7 particles with the Coulomb repulsion 1/r in a periodic 2D cell

7 identical classical particles lie in a periodic cell of area 7, which is a 1 : 3 rectangle. They and their images interact by v(r) = 1/r, in a uniform neutralizing background. Enclose e₀, the least value of the energy per particle e.

Bounds, including those on the frustration, are rounded outwards (lower ones down, upper ones up). Gaps come from the printed bounds.

The edges are 1.528, 4.583, and the wave exp(2πik·x) with indices (n₁ n₂) has k² = q/21, where q = 9n₁² + n₂². Take Ewald's split v = s + w with s = erfc(√π r)/r, and let a hat denote the Fourier transform. Then e = b + ½ Σ s(r) + ½ Σ m ŵ(k). The first sum is over a particle's partners and images, averaged over particles, and the second over k ≠ 0, with m = |Σ exp(2πik·x)|²/49. The constant is b = [−ŝ(0) − w(0)]/2 = −2. Both sums are nonnegative, and a particle's own images give 8.43×10⁻⁵, so e₀ ≥ −2.0000.

A Bravais lattice fits if its reciprocal basis has integer indices with determinant ±7. The best found are:
basis | q | first three r (partners) | ½ Σ s | ½ Σ m ŵ | e, at most
(1 3) (1 −4) | 18, 25 | 0.926 (2), 1.091 (2), 1.327 (2) | 0.0284 | 0.0284 | −1.9432
(1 2) (1 −5) | 13, 34 | 0.787 (2), 1.272 (2), 1.464 (2) | 0.0632 | 0.0632 | −1.8736
(1 1) (1 −6) | 10, 45 | 0.69 (2), 1.38 (2), 1.464 (2) | 0.122 | 0.122 | −1.756
(1 0) (0 7) | 9, 49 | 0.655 (2), 1.309 (2), 1.528 (2) | 0.155 | 0.155 | −1.690
None of 304 numerical descents beats the first.

Following Delsarte and Yudin, move a function g(x) = Σ g_k cos(2πk·x)/7 from the first sum to the second. Both stay nonnegative if g lies below s summed over images and g_k ≥ −ŵ(k), and the bound rises by [g₀ − g(0)]/2. Linear programs find g, and Taylor bounds on boxes prove the inequality. Gaps are relative to the 0.0568 between b and the upper bound. Unused waves have g_k = 0, so their ½ Σ m ŵ is dropped, which is listed for the best trial on the same scale. The relaxed (dual) optimum can give an unused wave an impossible m ≤ −0.002, and the first with k² < 5.5 is named.
q up to | waves | lower bound | gap | dropped | violated | seconds
4 | 4 | −1.9915 | 85% | 50% | m(0 3) = −0.60 | 0.1
13 | 16 | −1.9775 | 60% | 50% | m(0 4) = −0.29 | 0.1
18 | 22 | −1.9610 | 31% | 11% | m(1 5) = −0.30 | 0.2
45 | 52 | −1.9496 | 11% | 0.15% | m(1 7) = −0.26 | 0.1
64 | 68 | −1.9491 | 10% | under 0.1% | m(1 8) = −0.25 | 0.2
100 | 110 | −1.9487 | 9.7% | under 0.1% | m(3 5) = −0.019 | 0.2
So −1.9487 ≤ e₀ ≤ −1.9432.

Some waves of the best certificate, with m averaged over those related by symmetry (uncertified; 0 means zero within the solvers' tolerance):
indices | number | q | k | ŵ | ŵ + g_k | m, relaxed | m, trial
(0 1) | 2 | 1 | 0.218 | 2.68 | 2.68 | 0 | 0
(0 2) | 2 | 4 | 0.436 | 0.628 | 0.610 | 0 | 0
(0 3) | 2 | 9 | 0.655 | 0.154 | 0.129 | 0 | 0
(1 0) | 2 | 9 | 0.655 | 0.154 | 0.101 | 0 | 0
(1 1) | 4 | 10 | 0.690 | 0.121 | 0.0715 | 0 | 0
(1 2) | 4 | 13 | 0.787 | 0.0618 | 0.0229 | 0 | 0
(0 4) | 2 | 16 | 0.873 | 0.0328 | 0.0163 | 0 | 0
(1 3) | 4 | 18 | 0.926 | 0.0219 | 0 | 0.40 | 0.50
(0 5) | 2 | 25 | 1.091 | 0.00572 | 0 | 0.085 | 0
(1 4) | 4 | 25 | 1.091 | 0.00572 | 0 | 0.63 | 0.50
(1 5) | 4 | 34 | 1.272 | 0.00112 | 0.0045 | 0 | 0
(0 6) | 2 | 36 | 1.309 | 0.000787 | 6.6×10⁻⁵ | 0 | 0
(2 0) | 2 | 36 | 1.309 | 0.000787 | 0 | 0.85 | 0
Over all waves, and from unrounded values, the trial's ½ Σ (ŵ + g_k) m is under 1% of the gap, and its pairs' s − g is the rest.

The infinite triangular crystal has e = −1.9605. This cell provably frustrates it, by between 0.011 and 0.018 per particle.